The low levels of LiH₂⁴⁺ as a bent triatomic

Nuclei 1–3, of charges 1, 3, 1, are fixed in the xy plane with R₁₂ = 1.2, R₂₃ = 1.8 and an angle of 120° at 2, which the x axis bisects. An electron in ℝ³, at distances r₁, r₂, r₃ from them, has H = −½Δ − 1/r₁ − 3/r₂ − 1/r₃ in atomic units. Which levels lie below −1.805, and in what order?

Bounds are rounded outwards (lower ones down, upper ones up). Gaps come from the printed bounds, as does the estimate's percentage error, which is rounded down.

The point group is Cs, and no two sites are equivalent. Its 2 symmetry sectors are named here by a function that belongs to each, about the centroid, (s) being the invariant one. The second level of (s) is called 2(s). One s orbital on each of the 3 sites spans 3×(s), and the 9 p orbitals span 6×(s) and 3×(z).

Charge 3 alone has shells at −9/2, −9/8 and −1/2, and the others add −1.39 at its site. First-order perturbation theory within each shell is uncertified, and its states needn't resemble the true ones. Matched to each sector's levels by rank, it puts 1(s) near −5.886, 2(s) near −2.430, 3(s) near −2.381, 1(z) near −2.140 and 4(s) near −1.984.

By Birman–Schwinger, the levels below −(1.9)²/2 are as many as the eigenvalues above 1.9 of Σ ZᵢPᵢₙ/n, where Zᵢ is site i's charge and Pᵢₙ projects on its shell n of Sturmians (hydrogen orbitals with exponent 1.9) in the inner product of −½Δ + 1.805. Past shell N, replacing 1/n by 0 can only lower that count, and by 1/(N+1) only raise it. The larger count is finite once 5/(N+1) < 1.9, from N = 2 on. Interval arithmetic gives these numbers of levels in each sector, and of states in all:
N | (s) | (z) | states | time
2 | 3–6 | 0–1 | 3–7 | 20 ms
3 | 3–4 | 1 | 4–5 | 20 ms
4 | 4 | 1 | 5 | 30 ms
So exactly 5 states, not counting spin, lie below −1.805.

Moving the exponent from 1.9 until a count changes encloses each level E.
level | N=4 (0.1 s) | N=8 (0.5 s) | N=12 (7.7 s) | functions | last gap/(−E)
1(s) | [−6.13, −5.52] | [−5.95, −5.82] | [−5.918, −5.871] | 1092 | 0.8%
2(s) | [−2.79, −2.52] | [−2.716, −2.685] | [−2.7087, −2.6991] | 1092 | 0.4%
3(s) | [−2.62, −2.41] | [−2.564, −2.531] | [−2.556, −2.543] | 1092 | 0.5%
4(s) | [−2.14, −1.91] | [−2.077, −2.042] | [−2.068, −2.055] | 1092 | 0.6%
1(z) | [−2.24, −2.11] | [−2.2105, −2.2014] | [−2.2088, −2.2067] | 858 | 0.1%
Of 4 pairs of levels in different sectors, these columns order 3, 4 and 4. N = 12 proves 1(s) < 2(s) < 3(s) < 1(z) < 4(s).

The first excitation, to 2(s), costs between 3.16 and 3.22. Among the pairs of levels in different sectors that the first-order estimate orders, these bounds confirm 4 and reverse none. The estimate −2.430 for 2(s) is at least 9.9% too high.

With all lengths times 2, N = 12 gives 1(s) in [−5.26, −5.11], 2(s) in [−2.087, −2.066], 3(s) in [−1.859, −1.843], 1(z) in [−1.775, −1.763] and 4(s) in [−1.714, −1.684]. So these levels have the same order at both sizes.